Density-matrix bounds for the 2-cyanoallyl radical (C₄H₄N) as it twists about C1–C2, (5e, 5o)

The model geometry is planar C2v, with these bond lengths in Å: C1–C2, C2–C4 1.38; C2–C3 1.43; C3–N 1.14; C1–H1, C4–H3 1.08; C1–H2, C4–H4 1.07. Angles: C2–C3–N 180°, C4–C2–C1 125°, H1–C1–C2 120°, H2–C1–C2 121°. Dihedral: C4–C2–C1–H1 0°. From there the two halves turn rigidly about C1–C2, until the dihedral H1–C1–C2–C3 is θ = 180°, 160°, 140°, 125°, 110°, 100° and 90°. At each point H is the Coulomb Hamiltonian of 5 electrons in the 5 natural orbitals of a doublet CASSCF/6-31G solution, with 15 inner orbitals kept full. This finite model is defined by its integrals in double precision, and its lower bounds say nothing about the continuum.

Orbitals at 180° (main atomic weights):
1: π(C2–C3, C3–N); C3 2p 45%, N 2p 39%
2: π(C1–C2, C2–C4); C1/C4 2p 44%, C2 2p 39%
3: nonbonding π; C1/C4 2p 99%
4: π*(C1–C2, C2–C4); C1/C4 2p 46%, C2 2p 31%
5: π*(C2–C3, C3–N); C3 2p 44%, N 2p 31%

E(θ) is H's lowest doublet eigenvalue, in millihartree (mEh) from −208.086 hartree. The correlation energy will mean its depth below Φ, the high-spin determinant of these orbitals with most weight in that state. How do the lower bounds hold up along this path, and what do they prove about its shape?

Energy bounds are rounded outwards (lower ones down, upper ones up). The gaps and percentages that follow come from the printed numbers, and are rounded up where marked ≤.

⟨H⟩ is linear in the one- and two-electron density matrices (the moments), so its minimum under conditions that every state obeys is a lower bound, here certified in interval arithmetic. The minimizing moments are called the optimum. With annihilators a, occupations n = a†a and their total N, ⟨B†B⟩ ≥ 0 for any linear combination B of monomials aa (D), a†a† (Q) or a†a (G). For aaa (T1) or a†aa (T2), the three-electron terms cancel in ⟨B†B + BB†⟩ ≥ 0. With S_z = S = 1/2, the sum rules are ⟨X(N↑ − 3)⟩ = ⟨X(N↓ − 2)⟩ = ⟨XS₊⟩ = 0 for X = 1 or a†a.

Full CI gives the trial state Ψ, which is numerically exact, so the gaps below are the lower bounds' own slack.
θ | natural occupations | weight of Φ | correlation energy | E ≤
180° | 1.94 1.89 1.00 0.12 0.05 | 0.88 | 75.1 | −75.448
160° | 1.94 1.88 1.00 0.12 0.05 | 0.88 | 75.4 | −70.902
140° | 1.94 1.88 1.00 0.13 0.05 | 0.88 | 72.4 | −59.873
125° | 1.94 1.88 1.00 0.13 0.05 | 0.90 | 66.3 | −51.875
110° | 1.94 1.88 1.00 0.12 0.05 | 0.91 | 63.4 | −47.286
100° | 1.94 1.88 1.00 0.12 0.05 | 0.91 | 63.2 | −45.980
90° | 1.94 1.88 1.00 0.12 0.05 | 0.91 | 63.2 | −45.604

Lower bounds, with each gap as a share of the correlation energy:
θ | DQ | DQG | DQG+T1 | DQG+T1+T2
180° | −98.0 (30%) | −77.013 (2.1%) | −75.503 (0.073%) | −75.450 (≤ 0.0027%)
160° | −93.4 (30%) | −72.481 (2.1%) | −70.957 (0.073%) | −70.904 (≤ 0.0027%)
140° | −82.8 (32%) | −61.453 (2.2%) | −59.928 (0.076%) | −59.874 (≤ 0.0014%)
125° | −76.1 (37%) | −53.367 (2.3%) | −51.921 (0.069%) | −51.876 (≤ 0.0016%)
110° | −72.4 (40%) | −48.617 (2.1%) | −47.317 (0.049%) | −47.287 (≤ 0.0016%)
100° | −71.2 (40%) | −47.221 (2.0%) | −46.001 (0.033%) | −45.981 (≤ 0.0016%)
90° | −70.9 (40%) | −46.819 (1.9%) | −45.621 (0.027%) | −45.605 (≤ 0.0016%)
mean seconds | 0.2 | 0.3 | 0.6 | 3.1

Next is the DQG optimum, uncertified. An eigenvalue is the least value of a condition's mean square over B with coefficients of norm 1 (– if above −10⁻⁵).
θ | DQG gap | largest difference from Ψ's occupations | T1 eigenvalue | T2 eigenvalue | gap closed by T1
180° | 1.565 | 0.0031 | −0.0056 | −0.0078 | 96%
160° | 1.579 | 0.0031 | −0.0056 | −0.0078 | 97%
140° | 1.580 | 0.0030 | −0.0056 | −0.0081 | 97%
125° | 1.492 | 0.0025 | −0.0056 | −0.0089 | 97%
110° | 1.331 | 0.0026 | −0.0059 | −0.0099 | 98%
100° | 1.241 | 0.0027 | −0.0060 | −0.010 | 98%
90° | 1.215 | 0.0027 | −0.0060 | −0.010 | 99%

At 180°, Ψ has the leading weights |22100⟩ 0.885, |21110⟩ 0.054, |20120⟩ 0.017 (digits are occupations of that point's natural orbitals, in order). The DQG optimum violates T1, for example on orbitals 2 [π(C1–C2, C2–C4)], 4 [π*(C1–C2, C2–C4)] and 5 [π*(C2–C3, C3–N)]. Take B₁ = a₅↑a₄↓a₂↑ and B₂ = a₅↑a₄↑a₂↓ (braces are anticommutators).
rounded mean of | Ψ | DQG
{B₁†, B₁} = n₂↑n₄↓n₅↑ + (1−n₂↑)(1−n₄↓)(1−n₅↑) = 1 − n₂↑ − n₄↓ − n₅↑ + n₂↑n₄↓ + n₂↑n₅↑ + n₄↓n₅↑ | 0.0161 | 0.0126
{B₂†, B₂} = n₂↓n₄↑n₅↑ + (1−n₂↓)(1−n₄↑)(1−n₅↑) | 0.0106 | 0.0094
{B₁†, B₂} = [n₅↑ + (1−n₅↑)]a†₂↑a†₄↓a₄↑a₂↓ = a†₂↑a†₄↓a₄↑a₂↓ | 0.0108 | 0.0128
In the last column the cross term's size exceeds the Cauchy–Schwarz limit √(0.0126×0.0094) = 0.0109. For B = B₁ − B₂, ⟨B†B + BB†⟩ = 0.0126 + 0.0094 − 2×0.0128 = −0.0036, against 0.0051 in Ψ. Alone, this 2×2 block gives E ≥ −76.981, closing 2.0% of the gap.

That optimum also violates T2, for example on orbitals 3 [nonbonding π] and 5 [π*(C2–C3, C3–N)]. For B = a†₅↑a₃↓a₃↑, {B†, B} = n₃↑n₃↓(1−n₅↑) + (1−n₃↑)(1−n₃↓)n₅↑ = n₅↑ + n₃↑n₃↓ − n₃↑n₅↑ − n₃↓n₅↑ has the rounded mean 0.000 in Ψ, but −0.002 in that optimum. Alone, this inequality gives E ≥ −76.989, closing 1.5% of the gap.

At 140°, where the DQG gap is largest in mEh, Ψ has the leading weights |22100⟩ 0.884, |21110⟩ 0.046, |20120⟩ 0.023. The DQG optimum violates T1, for example on orbitals 1 [π(C2–C3, C3–N)], 4 [π*(C1–C2, C2–C4)] and 5 [π*(C2–C3, C3–N)]. Take B₁ = a₅↓a₄↑a₁↑ and B₂ = a₅↑a₄↑a₁↓.
rounded mean of | Ψ | DQG
{B₁†, B₁} = n₁↑n₄↑n₅↓ + (1−n₁↑)(1−n₄↑)(1−n₅↓) = 1 − n₁↑ − n₄↑ − n₅↓ + n₁↑n₄↑ + n₁↑n₅↓ + n₄↑n₅↓ | 0.0070 | 0.0023
{B₂†, B₂} = n₁↓n₄↑n₅↑ + (1−n₁↓)(1−n₄↑)(1−n₅↑) | 0.0013 | 0.0001
{B₁†, B₂} = [n₄↑ + (1−n₄↑)]a†₁↑a†₅↓a₅↑a₁↓ = a†₁↑a†₅↓a₅↑a₁↓ | 0.0017 | 0.0027
In the last column the cross term's size exceeds the Cauchy–Schwarz limit √(0.0023×0.0001) = 0.0005. For B = B₁ − B₂, ⟨B†B + BB†⟩ = 0.0023 + 0.0001 − 2×0.0027 = −0.0030, against 0.0049 in Ψ. Alone, this 2×2 block gives E ≥ −61.395, closing 3.7% of the gap.

That optimum also violates T2, for example on orbitals 2 [π(C1–C2, C2–C4)], 3 [nonbonding] and 5 [π*(C2–C3, C3–N)]. Take B₁ = a†₅↑a₃↓a₂↑ and B₂ = a†₅↑a₃↓a₃↑.
rounded mean of | Ψ | DQG
{B₁†, B₁} = n₂↑n₃↓(1−n₅↑) + (1−n₂↑)(1−n₃↓)n₅↑ = n₅↑ + n₂↑n₃↓ − n₂↑n₅↑ − n₃↓n₅↑ | 0.0397 | 0.0418
{B₂†, B₂} = n₃↑n₃↓(1−n₅↑) + (1−n₃↑)(1−n₃↓)n₅↑ | 0.0023 | 0.0001
{B₁†, B₂} = [n₃↓(1−n₅↑) − (1−n₃↓)n₅↑]a†₂↑a₃↑ = (n₃↓ − n₅↑)a†₂↑a₃↑ | 0.0070 | 0.0072
In the last column the cross term's size exceeds the Cauchy–Schwarz limit √(0.0418×0.0001) = 0.0020. For B = B₁ − 4B₂, ⟨B†B + BB†⟩ = 0.0418 + 16×0.0001 − 8×0.0072 = −0.0142, against 0.0205 in Ψ. Alone, this 2×2 block gives E ≥ −61.447, closing 0.4% of the gap.

At 90°, Ψ has the leading weights |22100⟩ 0.913, |20120⟩ 0.045, |11111⟩ 0.014. The DQG optimum violates T1, for example on orbitals 1 [π(C2–C3, C3–N)], 2 [π(C2–C4)] and 5 [π*(C2–C3, C3–N)]. Take B₁ = a₅↓a₂↓a₁↑ and B₂ = a₅↑a₂↓a₁↓.
rounded mean of | Ψ | DQG
{B₁†, B₁} = n₁↑n₂↓n₅↓ + (1−n₁↑)(1−n₂↓)(1−n₅↓) = 1 − n₁↑ − n₂↓ − n₅↓ + n₁↑n₂↓ + n₁↑n₅↓ + n₂↓n₅↓ | 0.0061 | 0.0015
{B₂†, B₂} = n₁↓n₂↓n₅↑ + (1−n₁↓)(1−n₂↓)(1−n₅↑) | 0.0009 | 0.0000
{B₁†, B₂} = [n₂↓ + (1−n₂↓)]a†₁↑a†₅↓a₅↑a₁↓ = a†₁↑a†₅↓a₅↑a₁↓ | 0.0019 | 0.0031
In the last column B₂ has a mean square of about zero, which by Cauchy–Schwarz leaves no room for such a cross term. For B = B₁ − B₂, ⟨B†B + BB†⟩ = 0.0015 + 0.0000 − 2×0.0031 = −0.0047, against 0.0032 in Ψ. Alone, this 2×2 block, the better of two tried, gives E ≥ −46.658, closing 13% of the gap.

One point's lower bound and another's upper bound enclose E(90°) − E(180°), which the trial energies put at 29.844.
conditions | at least | at most | width over that
DQG | −46.819 − (−75.448) = 28.629 | −45.604 − (−77.013) = 31.409 | 9.3%
DQG+T1 | −45.621 − (−75.448) = 29.827 | −45.604 − (−75.503) = 29.899 | 0.24%
DQG+T1+T2 | −45.605 − (−75.448) = 29.843 | −45.604 − (−75.450) = 29.846 | 0.010%
DQG proves that 180° is the lowest of these points in this orbital space, whereas DQ cannot rule out 160°, 140° or 125°.